The low levels of LiH₂⁴⁺ as a bent triatomic

Nuclei 1–3, of charges 1, 3, 1, are fixed in the xy plane with R₁₂ = 3, R₂₃ = 3 and an angle of 150° at 2, which the x axis bisects. An electron in ℝ³, at distances r₁, r₂, r₃ from them, has H = −½Δ − 1/r₁ − 3/r₂ − 1/r₃ in atomic units. Which levels lie below −1.28, and in what order?

Bounds are rounded outwards (lower ones down, upper ones up). Gaps come from the printed bounds, as does the estimate's percentage error, which is rounded down.

The point group C₂v makes the sites within {1,3} equivalent. Its 4 symmetry sectors are named here by a function that belongs to each, about the centroid, (s) being the invariant one. The second level of (s) is called 2(s). One s orbital on each of the 3 sites spans 2×(s) and (y), and the 9 p orbitals span 3×(s), 3×(y), 2×(z) and (yz).

Charge 3 alone has shells at −9/2, −9/8 and −1/2, and the others add −0.667 at its site. First-order perturbation theory within each shell is uncertified, and its states needn't resemble the true ones. Matched to each sector's levels by rank, it puts 1(s) near −5.167, 1(y) near −1.866, 2(s) near −1.823, 1(z) near −1.743, 3(s) near −1.710, 4(s) near −1.216 and 2(y) near −1.152.

By Birman–Schwinger, the levels below −(1.6)²/2 are as many as the eigenvalues above 1.6 of Σ ZᵢPᵢₙ/n, where Zᵢ is site i's charge and Pᵢₙ projects on its shell n of Sturmians (hydrogen orbitals with exponent 1.6) in the inner product of −½Δ + 1.28. Past shell N, replacing 1/n by 0 can only lower that count, and by 1/(N+1) only raise it. The larger count is finite once 5/(N+1) < 1.6, from N = 3 on. Interval arithmetic gives these numbers of levels in each sector, and of states in all:
N | (s) | (y) | (z) | others | states | time
2 | ≥2 | ≥1 | ≥0 | ≥0 | ≥3 | 8 ms
3 | 3–4 | 1–2 | 1 | 0–1 | 5–8 | 20 ms
4 | 3–4 | 1–2 | 1 | 0 | 5–7 | 20 ms
6 | 4 | 1–2 | 1 | 0 | 6–7 | 40 ms
8 | 4 | 2 | 1 | 0 | 7 | 80 ms
So exactly 7 states, not counting spin, lie below −1.28.

Moving the exponent from 1.6 until a count changes encloses each level E.
level | N=4 (0.1 s) | N=8 (0.3 s) | N=15 (5.6 s) | functions | last gap/(−E)
1(s) | [−5.79, −4.53] | [−5.32, −4.95] | [−5.200, −5.117] | 1052 | 2%
2(s) | [−2.06, −1.67] | [−1.926, −1.841] | [−1.896, −1.874] | 1052 | 1%
3(s) | [−1.86, −1.45] | [−1.746, −1.693] | [−1.7309, −1.7216] | 1052 | 0.5%
4(s) | [−1.70, −1.15] | [−1.48, −1.36] | [−1.438, −1.412] | 1052 | 2%
1(y) | [−2.04, −1.63] | [−1.936, −1.905] | [−1.9271, −1.9228] | 988 | 0.2%
2(y) | [−1.66, −1.04] | [−1.422, −1.326] | [−1.397, −1.385] | 988 | 0.9%
1(z) | [−1.87, −1.48] | [−1.760, −1.721] | [−1.7501, −1.7456] | 868 | 0.3%
Of 14 pairs of levels in different sectors, these columns order 4, 11 and 14. N = 15 proves 1(s) < 1(y) < 2(s) < 1(z) < 3(s) < 4(s) < 2(y).

The first excitation, to 1(y), costs between 3.18 and 3.28. Among the pairs of levels in different sectors that the first-order estimate orders, these bounds confirm 14 and reverse none. The estimate −1.152 for 2(y) is at least 16% too high.

With all lengths times 0.5, N = 15 gives 1(s) in [−5.848, −5.821], 1(y) in [−2.7033, −2.7008], 2(s) in [−2.468, −2.456], 1(z) in [−2.18739, −2.18655], 3(s) in [−2.1344, −2.1304], 4(s) in [−1.5239, −1.5190] and 2(y) in [−1.37538, −1.37442]. So these levels have the same order at both sizes.